Metropolis dynamics of a binary source with two bits of memory

A doubly infinite stationary sequence of bits continues with a 1 after 00, 01, 10 and 11 with probabilities 1/4, 3/4, 1/4 and 1/3. Each site flips at the rate min(1, new probability/old probability). Bound the generator's gap Δ in equilibrium.

All bounds are rounded outwards (lower ones down, upper ones up), and the certificate's g − Σa is rounded down. The percentage width comes from the printed bounds, as does the percentage after “at least”, which is rounded down.

Minus the generator is H = Σhᵢ, where hᵢ flips site i (the dot), and is a projector times the sum g of its two rates:
context | 0 → 1 | 1 → 0 | g
00·00 00·01 10·00 10·01 | 1/9 | 1 | 10/9
00·10 01·00 01·01 10·10 | 1 | 3/8 | 11/8
00·11 10·11 11·00 11·01 | 4/9 | 1 | 13/9
01·10 | 1 | 3/32 | 35/32
01·11 11·10 | 1 | 9/16 | 25/16
11·11 | 8/27 | 1 | 35/27

Path coupling gives Δ ≥ κ if a one-site difference between two copies always heals faster, by κ, than it spreads. It spreads to a neighbour at the difference of that neighbour's two flip rates. The worst contexts, one for each net rate:
context | healing rate | spreading rates at offsets −2,−1,1,2 | net
0000·1011 | 11/8 | 0, 1/3, 5/8, 19/27 | −31/108
1101·1011 | 35/32 | 19/27, 0, 0, 19/27 | −271/864
0011·1100 | 35/27 | 5/8, 3/16, 3/16, 5/8 | −71/216
0000·0110 | 10/9 | 0, 8/9, 5/9, 0 | −1/3
0000·0000 | 10/9 | 0, 8/9, 8/9, 0 | −2/3
So it fails.

On 2 free sites (in parentheses) between fixed ones, the slowest blocks of H are
00(00,01,10,11)00 (and 3 more with this spectrum): [[16,−8,−8,0], [−72,144,0,−72], [−72,0,144,−72], [0,−27,−27,54]]/72, characteristic polynomial x(x − 2)(36x² − 107x + 41), eigenvalues 0, 0.452, 2, 2.52
00(00,01,10,11)10 (and 3 more with this spectrum): [[320,−288,−32,0], [−108,236,0,−128], [−288,0,576,−288], [0,−288,−27,315]]/288, eigenvalues 0, 1.10, 1.61, 2.31
00(00,01,10,11)11 (and 3 more with this spectrum): [[80,−64,−16,0], [−144,208,0,−64], [−144,0,288,−144], [0,−144,−81,225]]/144, characteristic polynomial x(1296x³ − 7209x² + 12299x − 6390), eigenvalues 0, 1.00, 1.75, 2.81
01(00,01,10,11)11 (and 1 more with this spectrum): [[624,−192,−432,0], [−432,864,0,−432], [−162,0,290,−128], [0,−243,−432,675]]/432, eigenvalues 0, 1.26, 1.51, 2.91

On 3 free sites, the slowest blocks of H are
00(000,001,010,011,100,101,110,111)00 (and 3 more with this spectrum): [[96,−32,−32,0,−32,0,0,0], [−288,608,0,−288,0,−32,0,0], [−288,0,864,−288,0,0,−288,0], [0,−108,−108,344,0,0,0,−128], [−288,0,0,0,608,−32,−288,0], [0,−288,0,0,−288,864,0,−288], [0,0,−108,0,−108,0,344,−128], [0,0,0,−288,0,−27,−288,603]]/288, eigenvalues 0, 0.428, 0.888, 2.10, 2.35, …
00(000,001,010,011,100,101,110,111)11 (and 3 more with this spectrum): [[288,−192,−48,0,−48,0,0,0], [−432,672,0,−192,0,−48,0,0], [−432,0,1296,−432,0,0,−432,0], [0,−432,−243,867,0,0,0,−192], [−432,0,0,0,1056,−192,−432,0], [0,−432,0,0,−432,1296,0,−432], [0,0,−162,0,−162,0,452,−128], [0,0,0,−432,0,−243,−432,1107]]/432, eigenvalues 0, 0.569, 1.20, 2.01, 2.19, …

A short certificate, checked exactly, is M = 0.5{h₁,h₂} + 0.5{h₂,h₃} + {h₁,h₃} + ΣᵢΣ_P aᵢ(P) g(P) Pᵢ ≥ 0, where h = Σg(P) P, with one projector P for each context:
context | g | a₁, a₂, a₃ | g − Σa
00·00 | 10/9 | −0.3, 1.28, −0.31 | 0.441
00·01, 10·00 | 10/9 | −0.3, 1.25, −0.28 | 0.441
00·10 | 11/8 | 1.14, −0.15, −0.06 | 0.445
00·11 | 13/9 | 0.77, 0.4, −0.17 | 0.444
01·00 | 11/8 | −0.07, −0.15, 1.15 | 0.445
01·01 | 11/8 | 0.05, −0.25, 1.13 | 0.445
01·10 | 35/32 | 1, −1.4, 1.05 | 0.44375
01·11 | 25/16 | 0.5, −0.65, 1.27 | 0.4425
10·01 | 10/9 | 0, 0.8, −0.13 | 0.441
10·10 | 11/8 | 1.15, −0.25, 0.03 | 0.445
10·11 | 13/9 | 0.6, 0.3, 0.1 | 0.444
11·00 | 13/9 | −0.15, 0.4, 0.75 | 0.444
11·01 | 13/9 | 0.05, 0.32, 0.63 | 0.444
11·10 | 25/16 | 1.3, −0.65, 0.47 | 0.4425
11·11 | 35/27 | 0.55, −0.23, 0.53 | 0.446
The anticommutators have total weight 1 at each distance up to 2, as in H², and farther terms commute and have products ≥ 0. So the translates of M add up to at most H² − 0.441H, and Δ ≥ 0.441.

The transfer matrix on 00, 01, 10, 11 is [[9,3,0,0], [0,0,3,9], [9,3,0,0], [0,0,8,4]]/12. From x(x − 1)(48x² − 4x + 5) = 0 its top eigenvalue is 1, with left vector (24, 8, 8, 9) and right (1, 1, 1, 1). So P(000) = 18/49, P(001) = 6/49, P(010) = 2/49, P(011) = 6/49, P(100) = 6/49, P(101) = 2/49, P(110) = 6/49, P(111) = 3/49.

Upper bounds. A test function Σₓe^(ikx)uₓ gives Δ ≤ f/S, its Dirichlet form over its variance, per site. Below, [w] is 1 where the string w occurs and 0 elsewhere. For u = [000] at k = 0, f sums probability × rate × |change|² over one direction of each move that contributes: 00(1→0)00 9/392 × 1 × 9; 00(1→0)01 3/392 × 1 × 4; 00(1→0)10 3/49 × 3/8 × 1; 00(1→0)11 3/98 × 1 × 1; 10(1→0)00 3/392 × 1 × 4; 10(1→0)01 1/392 × 1 × 1; 01(1→0)00 3/49 × 3/8 × 1; 11(1→0)00 3/98 × 1 × 1. S is the Fourier sum of the covariances at all distances, and both come from unrounded values. The best few distinct bounds from each length of string, with k the best multiple of π/2 or π/3 for each u:
u | mean | covariance at distance 0, 1, … | k | S | f | Δ ≤
[0] | 32/49 | 544/2401, 152/2401, −44/2401 | π/3 | 0.324 | 5/24 | 0.644
[00] | 24/49 | 600/2401, 306/2401, 171/4802 | 0 | 0.5485 | 15/49 | 0.559
[11] | 9/49 | 360/2401, 66/2401, −32/2401 | π/2 | 0.179 | 113/588 | 1.08
[000] | 18/49 | 558/2401, 675/4802, 0.0717 | 0 | 0.682 | 37/98 | 0.554
[001] | 6/49 | 258/2401, −36/2401, −36/2401 | π/3 | 0.126 | 27/196 | 1.10
[0000] | 27/98 | 1917/9604, 0.131, 0.0791, 0.0403 | 0 | 0.714 | 1317/3136 | 0.589
Optimizing u on 3, 4, 5, 7, 9 sites (4, 8, 16, 64, 256 parameters, 0.5 s) gives Δ ≤ 0.520, 0.5113, 0.5094, 0.50902, 0.50901 at k = 0.

Lower bounds. Let εₘ be the least nonzero level of m consecutive terms with the worst fixed boundary. Terms more than 2 apart commute, so their products are ≥ 0, and ‖h‖ ≤ 25/16. Squaring the block and adding its translates, as Knabe did, then gives Δ ≥ (mεₘ − 2² × 25/16)/(m − 2), which no length below makes positive. More flexibly, a semidefinite program makes Σᵢⱼhᵢhⱼ/(m − |i − j|) − γΣhᵢ/m + Y⊗1 − 1⊗Y ≥ 0 on the block, where Y acts on the excited states of m − 1 terms, within each class of strings that they connect. Over all translates Y cancels and only distant products are missing, so H² ≥ γH and Δ ≥ γ.
m | largest matrix | εₘ ≥ | that boundary | unknowns in Y | γ | seconds
3 | 8 | 0.4277 | 00…00 | 96 | 0.482 | 0.08
4 | 16 | 0.4503 | 00…00 | 448 | 0.5017 | 0.2
5 | 32 | 0.4697 | 00…00 | 1920 | 0.50820 | 3
6 | 64 | 0.4772 | 00…00 | – | not run | 0.04
7 | 128 | 0.4791 | 00…00 | – | not run | 0.1
8 | 256 | 0.4805 | 00…00 | – | not run | 0.7

What mattered at m = 5. Each version of that inequality is limited by a worst block state (uncertified), whose products at distance 0, 1, … add up to about the best γ, in units of its energy. With Y = 0 it has 19, 30, 2, 30, 19% of its energy on successive terms (averaged over degenerate states), whereas Y forces equal shares.
version | % of its energy in the leading contexts | products by distance | γ
Y = 0 | 00·00: 22, 00·10: 12, 01·00: 12, 00·11: 10, the rest: 44 | 1.292, −0.692, −0.326, 0.001, 0.0002 | 0.275
no products beyond distance 2 | 00·00: 47, 00·10: 13, 01·00: 13, 00·01: 6, the rest: 21 | 1.224, −0.935, 0.199 | 0.488
full | 00·00: 46, 00·10: 13, 01·00: 13, 00·01: 6, the rest: 22 | 1.226, −0.947, 0.214, 0.011, 0.003 | 0.50820

So 0.50820 ≤ Δ ≤ 0.50901, a width of 0.16% of the upper bound. The level ε₈ ≤ 0.4806, with 10, 20, 13, 7, 7, 13, 20, 10% of its energy on successive terms (averaged over its degenerate states), lies at least 5.4% below Δ: the ends put it inside the bulk gap.